Ising model on the simple cubic lattice, with J₁, J₂, J₃, J₄, J₆ and J₇

The infinite simple cubic lattice consists of the integer points (x, y, z), with metric R² = x² + y² + z². Each site has a spin σ = ±1, and H = Σ J σᵢσⱼ, counting each pair once, with couplings labelled by symmetry class.

class | R² | example | pairs per site
1 | 1 | (0,0,0) to (1,0,0) | 3
2 | 2 | (0,0,0) to (1,1,0) | 6
3 | 3 | (0,0,0) to (1,1,1) | 4
4 | 4 | (0,0,0) to (2,0,0) | 3
6 | 6 | (0,0,0) to (2,1,1) | 12
7 | 8 | (0,0,0) to (2,2,0) | 6

Bound the ground-state energy per site, E₀, for (J₁, J₂, J₃, J₄, J₆, J₇) = (6, −2, 1, 1, 1, 1), (−4, −1, −1, 1, 1, 1), (8, 2, −3, 3, −1, 1) and (−4, 1, 1, 1, −1, 1).

With spatial averages C = ⟨σᵢσⱼ⟩, the energy per site is E = 3J₁C₁ + 6J₂C₂ + 4J₃C₃ + 3J₄C₄ + 12J₆C₆ + 6J₇C₇. An inequality that holds in every state of a small cluster can be averaged over all the cluster's symmetry images. That makes it a linear constraint on these moments in any configuration, periodic or not. Below, a, b, c, … are the values on a cluster's sites, in order, and brackets give the classes of their pairs. Each step adds a constraint that the last optimum violates, and minimizes E again. The steps were picked from a wider search, with the final certificate known.

For (6, −2, 1, 1, 1, 1), E = 18C₁ − 12C₂ + 4C₃ + 3C₄ + 12C₆ + 6C₇. Term by term, E ≥ −55 at the moments (C₁, C₂, C₃, C₄, C₆, C₇) = (−1, 1, −1, −1, −1, −1).
On the straight row a (0,0,0), b (1,1,0), c (2,2,0) [ab, bc in class 2; ac in 7], ⟨(a−b+c)²⟩ = 3 − 4C₂ + 2C₇ ≥ 1, as the sum is odd, so L₁ = 1 − 2C₂ + C₇ ≥ 0. It was −2 at the last optimum; now linear programming gives E ≥ −43 at (−1, 1, −1, −1, −1, 1).
On the equilateral triangle a (1,2,0), b (0,0,1), c (2,1,2) [all pairs in class 6], (a+b+c)² ≥ 1 gives L₂ = 1 + 3C₆ ≥ 0. It was −2; now E ≥ −35 at (−1, 1, −1, −1, −1/3, 1).
On (0,0,0), (1,0,0), (2,0,0) [ab, bc in 1; ac in 4], (a+b+c)² ≥ 1 gives L₃ = 1 + 2C₁ + C₄ ≥ 0. It was −2; now E ≥ −29 at (−1, 1, −1, 1, −1/3, 1).
On (0,0,0), (1,0,0), (2,1,1) [ab in 1; bc in 3; ac in 6], (a+b+c)² ≥ 1 gives L₄ = 1 + C₁ + C₃ + C₆ ≥ 0. It was −4/3; now E ≥ −71/3 at (−1, 1, 1/3, 1, −1/3, 1).
On (1,0,0), (2,1,0), (0,0,1) [ab, ac in 2; bc in 6], (b+c−a)² ≥ 1 gives L₅ = 1 − 2C₂ + C₆ ≥ 0. It was −4/3, but (−1, 1/3, 1/3, 1, −1/3, −1/3) still reaches −71/3.
On (0,0,0), (1,0,0), (0,1,0) [ab, ac in 1; bc in 2], (a+b+c)² ≥ 1 gives L₆ = 1 + 2C₁ + C₂ ≥ 0. It was −2/3; now E ≥ −21 at (−2/3, 1/3, 0, 1/3, −1/3, −1/3).
The certificate is E + 21 = 6L₁ + 2L₂ + 3L₃ + 4L₄ + 2L₅ + 4L₆, in which no term is negative. From above, a search of periodic cells suggests σ = −1 only where 2x + 2y + z ≡ 0, 1 mod 4 (4-site cell). Per cell 10 of 12, 8 of 24, 8 of 16, 4 of 12, 32 of 48 and 16 of 24 pairs are antiparallel, which matches the optimum, so E₀ = −21.
Relative to the ordering energy (a uniformly random configuration’s energy minus this one’s), 21, the gap went 162%, 105%, 67%, 38%, 13%, 13%, 0, and dropping one constraint reopens it to 19% (L₁), 19% (L₂), 19% (L₃), 19% (L₄), 13% (L₅) or 13% (L₆). For general couplings the multipliers are 6J₇ on L₁, (4J₂ + 2J₄ + 16J₆ + 8J₇ − J₁ − 4J₃)/4 on L₂, 3J₄ on L₃, 4J₃ on L₄, (3J₁ − 12J₂ − 4J₃ − 6J₄ − 24J₇)/4 on L₅ and (3J₁ − 4J₃ − 6J₄)/2 on L₆. Varying J₆ alone, the proof holds for J₆ ≥ 1/2. Below 1/2 the structure is beaten by σ = −1 only where x + y + z ≡ 0 mod 2 (2-site cell, rock-salt order), with moments (−1, 1, −1, 1, 1, 1).

For (−4, −1, −1, 1, 1, 1), E = −12C₁ − 6C₂ − 4C₃ + 3C₄ + 12C₆ + 6C₇. With L₁ to L₆, E ≥ −29 at (1, 0, 1, −1, −1/3, −1).
On the sites of L₄, (a−b+c)² ≥ 1 gives L₇ = 1 − C₁ − C₃ + C₆ ≥ 0. It was −4/3; now E ≥ −71/3 at (1, 0, −1/3, −1, −1/3, −1).
On (0,0,0), (1,1,0), (0,0,1) [ac in 1; ab in 2; bc in 3], (b+c−a)² ≥ 1 gives L₈ = 1 − C₁ − C₂ + C₃ ≥ 0. It was −1/3; now E ≥ −67/3 at (5/6, 0, −1/6, −1, −1/3, −1).
On (2,0,0), (0,2,0), (0,0,2) [all pairs in class 7], (a+b+c)² ≥ 1 gives L₉ = 1 + 3C₇ ≥ 0. It was −2; now E ≥ −19 at (2/3, 1/3, 0, −1, −1/3, −1/3).
On the sites of L₃, (a−b+c)² ≥ 1 gives L₁₀ = 1 − 2C₁ + C₄ ≥ 0. It was −4/3; now E ≥ −15 at (2/3, 1/3, 0, 1/3, −1/3, −1/3).
The certificate is E + 15 = (5/2)L₁ + (7/3)L₂ + 5L₇ + L₈ + (7/6)L₉ + 3L₁₀. Take σ = −1 only where z ≡ 0, 1 mod 4 (4-site cell). Per cell 2 of 12, 8 of 24, 8 of 16, 4 of 12, 32 of 48 and 16 of 24 pairs are antiparallel, which matches the optimum, so E₀ = −15.
Relative to the ordering energy, 15, the gap went 93%, 58%, 49%, 27%, 0, and dropping one constraint reopens it to 20% (L₂), 40% (L₇), 4.4% (L₈), 16% (L₉) or 27% (L₁₀). Dropping just L₁ costs nothing. As C₃ = −(1/4)L₁ + (1/6)L₂ − (1/2)L₇ + (1/2)L₈ + (1/12)L₉, any configuration within ε of E₀ has −(1/10)ε ≤ C₃ ≤ (1/2)ε.

For (8, 2, −3, 3, −1, 1), E = 24C₁ + 12C₂ − 12C₃ + 9C₄ − 12C₆ + 6C₇. With L₁ to L₁₀, E ≥ −47 at (0, −1, 1, −1, 1, −1/3).
On a (0,−1,0), b (−1,0,0), c (0,0,0), d (1,0,0), e (0,1,0), f (0,0,1) [ac, bc, cd, ce, cf in 1; ab, ad, af, be, bf, de, df, ef in 2; ae, bd in 4], ⟨(a+b+2c+d+e+f)²⟩ = 9 + 20C₁ + 16C₂ + 4C₄ ≥ 1, so L₁₁ = 2 + 5C₁ + 4C₂ + C₄ ≥ 0. It was −3; now E ≥ −38 at (0, −1/4, 1, −1, 1, −1/3).
On a (1,1,−1), b (0,0,0), c (2,0,0), d (1,1,0), e (0,2,0), f (2,2,0), g (1,1,1) [ad, dg in 1; bd, cd, de, df in 2; ab, ac, ae, af, bg, cg, eg, fg in 3; ag, bc, be, cf, ef in 4; bf, ce in 7], ⟨(b+c+e+f−a−d−g)²⟩ = 7 + 4C₁ − 8C₂ − 16C₃ + 10C₄ + 4C₇ ≥ 1, so L₁₂ = 3 + 2C₁ − 4C₂ − 8C₃ + 5C₄ + 2C₇ ≥ 0. It was −29/3; now E ≥ −29 at (−1/3, −1/3, 1, 1, 1, −1/3).
On a (0,0,−1), b (1,1,−1), c (0,−1,0), d (−1,0,0), e (0,0,0), f (1,0,0), g (0,1,0), k (1,−1,1), l (0,0,1), m (−1,1,1) [ae, ce, de, ef, eg, el in 1; ab, ac, ad, af, ag, bf, bg, cd, cf, ck, cl, dg, dl, dm, fg, fk, fl, gl, gm, kl, lm in 2; be, ek, em in 3; al, cg, df in 4; ak, am, bc, bd, bl, cm, dk, fm, gk in 6; bk, bm, km in 7], ⟨(a−b+c+d+2e+f+g−k+l−m)²⟩ = 13 + 24C₁ + 6C₂ − 12C₃ + 6C₄ − 18C₆ + 6C₇ ≥ 1, so L₁₃ = 2 + 4C₁ + C₂ − 2C₃ + C₄ − 3C₆ + C₇ ≥ 0. It was −4; now E ≥ −1457/85 at (107/255, −251/255, 67/85, −41/255, 53/255, −1/3).
On the centred octahedron a (0,0,−1), b (0,−1,0), c (−1,0,0), d (0,0,0), e (1,0,0), f (0,1,0), g (0,0,1) [ad, bd, cd, de, df, dg in 1; ab, ac, ae, af, bc, be, bg, cf, cg, ef, eg, fg in 2; ag, bf, ce in 4], ⟨(a+b+c+d+e+f+g)²⟩ = 7 + 12C₁ + 24C₂ + 6C₄ ≥ 1, so L₁₄ = 1 + 2C₁ + 4C₂ + C₄ ≥ 0. It was −192/85; now E ≥ −13 at (−1/3, −1/3, 1, 1, −1/3, −1/3).
The certificate is E + 13 = (1/3)L₉ + (2/3)L₁₁ + (1/2)L₁₂ + 4L₁₃ + (11/6)L₁₄. Take σ = −1 only where x + 2y − z ≡ 0, 1 mod 4 (4-site cell). Per cell 8 of 12, 12 of 24, 8 of 16, 8 of 12, 24 of 48 and 16 of 24 pairs are antiparallel, and the moments are (−1/3, 0, 0, −1/3, 0, −1/3), so E₀ = −13.
Relative to the ordering energy, 13, the gap went 262%, 192%, 123%, 32%, 0, and dropping one constraint reopens it to 5.1% (L₉), 2.6% (L₁₁), 28% (L₁₂), 123% (L₁₃) or 32% (L₁₄). The simpler choice of σ = −1 only where y + z ≡ 0 mod 2 (2-site cell) has moments (−1/3, −1/3, 1, 1, −1/3, 1), so the certificate's nonzero terms are L₉ = 4, L₁₂ = 8/3 and L₁₃ = 4/3, and it lies (1/3)·4 + (1/2)·(8/3) + 4·(4/3) = 8 above the lower bound.

For (−4, 1, 1, 1, −1, 1), E = −12C₁ + 6C₂ + 4C₃ + 3C₄ − 12C₆ + 6C₇. With L₁ to L₁₄, E ≥ −33 at (1, −1, −1, 1, 1, −1/3).
On a (−1,−1,−1), b (0,0,0), c (1,0,0), d (0,1,0), e (0,0,1) [bc, bd, be in 1; cd, ce, de in 2; ab in 3; ac, ad, ae in 6], ⟨(c+d+e−a−b)²⟩ = 5 − 6C₁ + 6C₂ + 2C₃ − 6C₆ ≥ 1, so L₁₅ = 2 − 3C₁ + 3C₂ + C₃ − 3C₆ ≥ 0. It was −8; now E ≥ −15 at (0, 1/3, −2/3, −1, 7/9, −1/3).
On the centred tetrahedron a (0,0,0), b (2,2,0), c (1,1,1), d (2,0,2), e (0,2,2) [ac, bc, cd, ce in 3; ab, ad, ae, bd, be, de in 7], ⟨(a+b+c+d+e)²⟩ = 5 + 8C₃ + 12C₇ ≥ 1, so L₁₆ = 1 + 2C₃ + 3C₇ ≥ 0. It was −4/3; now E ≥ −41/3 at (1/9, 4/9, −1/3, −7/9, 8/9, −1/9).
On the sites of L₁₃, ⟨(a−b+c+d−2e+f+g−k+l−m)²⟩ = 13 − 24C₁ + 6C₂ + 12C₃ + 6C₄ − 18C₆ + 6C₇ ≥ 1, so L₁₇ = 2 − 4C₁ + C₂ + 2C₃ + C₄ − 3C₆ + C₇ ≥ 0. It was −20/9; now E ≥ −189/19 at (6/19, 1/3, 12/19, 13/19, 17/19, −1/3).
On a (0,0,0), b (2,0,0), c (1,1,0), d (0,2,0), e (2,2,0), f (1,0,1), g (0,1,1), k (1,1,1), l (2,1,1), m (1,2,1), o (0,0,2), p (2,0,2), r (1,1,2), s (0,2,2), t (2,2,2), add these lines, whose means follow the arrows:
  −2(ck + fk + gk + kl + km + kr) → −12C₁
  2(cf + cg + cl + cm + fg + fl + fr + gm + gr + lm + lr + mr) − (ac + af + ag + bc + bf + bl + cd + ce + dg + dm + el + em + fo + fp + go + gs + lp + lt + ms + mt + or + pr + rs + rt) → 0, in class 2
  ak + bk + dk + ek + ko + kp + ks + kt → 8C₃
  2(cr + fm + gl) → 6C₄
  −(al + am + ar + bg + bm + br + co + cp + cs + ct + df + dl + dr + ef + eg + er + fs + ft + gp + gt + lo + ls + mo + mp) → −24C₆
  ae + ap + as + bd + bo + bt + do + dt + ep + es + ot + ps → 12C₇
Over 2¹⁵ states the least sum is −10, so L₁₈ = 5 − 6C₁ + 4C₃ + 3C₄ − 12C₆ + 6C₇ ≥ 0. It was −96/19; now E ≥ −9 at (3/5, −1/15, 3/5, 1/5, 1/5, −1/3).
On the sites of L₁₄, ⟨(a+b+c−d+e+f+g)²⟩ = 7 − 12C₁ + 24C₂ + 6C₄ ≥ 1, so L₁₉ = 1 − 2C₁ + 4C₂ + C₄ ≥ 0. It was −4/15; now E ≥ −151/17 at (32/51, −1/51, 10/17, 1/3, 11/51, −1/3).
On a (0,0,0), b (1,0,0), c (0,1,0), d (1,1,0), e (0,0,1), f (1,0,1), g (0,1,1) [ab, ac, ae, bd, bf, cd, cg, ef, eg in 1; ad, af, ag, bc, be, ce, df, dg, fg in 2; bg, cf, de in 3], ⟨(a−b−c+d−e+f+g)²⟩ = 7 − 18C₁ + 18C₂ − 6C₃ ≥ 1, so L₂₀ = 1 − 3C₁ + 3C₂ − C₃ ≥ 0. It was −26/17; now E ≥ −37/5 at (1/5, −1/5, −1/5, 1/5, 1/5, −1/5).
The certificate is E + 37/5 = (2/5)L₁₅ + (3/10)L₁₆ + (3/5)L₁₇ + (3/4)L₁₈ + (3/20)L₁₉ + (6/5)L₂₀. Take σ = +1 only where 2y − z ≡ 0, 1 mod 5 (5-site cell). Per cell 6 of 15, 18 of 30, 12 of 20, 6 of 15, 24 of 60 and 18 of 30 pairs are antiparallel, which matches the optimum, so E₀ = −37/5.
Relative to the ordering energy, 37/5, the gap went 346%, 103%, 85%, 34%, 22%, 20%, 0, and dropping one constraint reopens it to 8.1% (L₁₅), 2.3% (L₁₆), 8.1% (L₁₇), 34% (L₁₈), 0.95% (L₁₉) or 20% (L₂₀). The simpler choice of σ = −1 only where 2y + z ≡ 0, 1 mod 4 (4-site cell) has moments (0, −1/3, 0, 1/3, 1/3, −1/3), so the certificate's nonzero term is L₁₇ = 2/3, and it lies (3/5)·(2/3) = 2/5 above the lower bound.

The searches whose results were kept took 0.4 s, with candidate clusters and inequalities already listed.